Eight spin-½ bosons on Haldane's sphere at 2l = 4 with Coulomb repulsion, total spin 3

N = 8 spin-½ bosons share the 5 orbitals of one Landau level on a sphere, a finite shell with l = 2. That is the value 2l = (1/2) N of the bosonic integer Hall ν = 2 state. With n_m the number of pairs of angular momentum 2l − m (spin triplets for even m, singlets otherwise), and Haldane's pseudopotentials V_m as coefficients,
H = 1.0828 n₀ + 0.5732 n₁ + 0.4586 n₂ + 0.4115 n₃ + 0.3928 n₄.
These are the rounded values for 1/r (in units of e²/εℓ) in the n = 0 Landau level, with r the chord in magnetic lengths ℓ and radius √2. There is no neutralizing background. Bound the lowest energy E with total spin S = 3.

Bounds are rounded outwards (lower ones down, upper ones up), and the certificate's constant down. Gaps come from the printed numbers.

The 5 numbers n_m ≥ 0 sum to 28, of which S(S + 1)/2 + 3N(N − 2)/8 = 24 are triplets. Spread evenly over the pair states they give 21.99, the mean energy of all 1,155 states with S = S_z = 3. The best S = 3 vector in 116 occupation states (10 ms) gives E ≤ 17.95. Gaps to the upper bound are given as shares of the 4.04 gained below that mean.

Minimizing ⟨H⟩ over mean n_m, under conditions that every state obeys, bounds E from below. The rank-k density multipole has the square G_k = 8 + 2 Σ R_k(m) n_m ≥ 0, where the 6j symbol in R_k(m) = 5(−1)^m{2 2 4−m; 2 2 k} makes it a polynomial in x = (4 − m)(5 − m)/12 − 1: R₁ = x, R₂ = (12 x² + x − 4)/7. The spin density gives G′_k = 24 + 2 (Σ_triplet − 3 Σ_singlet) R_k n_m ≥ 0.
With G₁ alone, the minimum 17.57 has n₀ = 48/7, n₁ = 4 and n₂ = 120/7, where R₁ ≈ 0.667, 0, −0.500 and G₁ = 0.
Each row gives the bound, and the multipole that its minimum violates most (relative to its constant term), both from unrounded n_m.
conditions | E ≥ | gap | worst multipole | time
G_k, k ≤ 1 | 17.57 | 9.4% | all ≥ 0 | <1 ms
all G_k, G′_k | 17.57 | 9.4% | all ≥ 0 | <1 ms
Onsager's choice, subtracting the potential's own multipole expansion, gives 16.87 (gap 27%).

A rounded certificate for the full linear program subtracts
0.268 G₁ + 0.153 (triplets − 24)
from H, leaving the constant 1.5280 and pair energies ≥ 0.5724. So E ≥ 28·0.5724 + 1.5280 ≥ 17.55. The best trial state's excess of 0.40 over that sits, by unrounded values, in n₄ (95%) and n₂ (4%), with the other 1% in smaller terms. The unrounded certificate, which isn't printed, proves the stronger 17.57.

In all, 17.57 ≤ E ≤ 17.95, with the lower bound from the unrounded certificate.

The mean n_m at each optimum, and the structure factor from all the unrounded n_m (uncertified):
m | x | spread evenly | linear program | best trial
0 | 0.67 | 14.40 | 6.86 | 7.63
1 | 0 | 2.80 | 4.00 | 4.00
2 | −0.50 | 8.00 | 17.14 | 14.57
3 | −0.83 | 1.20 | 0 | 0
4 | −1.00 | 1.60 | 0 | 1.80
G_k/8 for k = 1, …, 4, linear program: 0, 0, 3.21, 2.17.
Best trial: 0.00, 0.64, 2.41, 2.43.

The same conditions, spin by spin:
S | E ≥ | E ≤
0 | 17.14 | 17.34
1 | 17.21 | 17.73
2 | 17.36 | 17.92
3 | 17.57 | 17.95
4 | 18.19 | 18.46
The ground state must have S = 0 or 1. A Zeeman term −B S_z forces S = 4 when B > 0.89, and can't when 0 ≤ B < 0.24.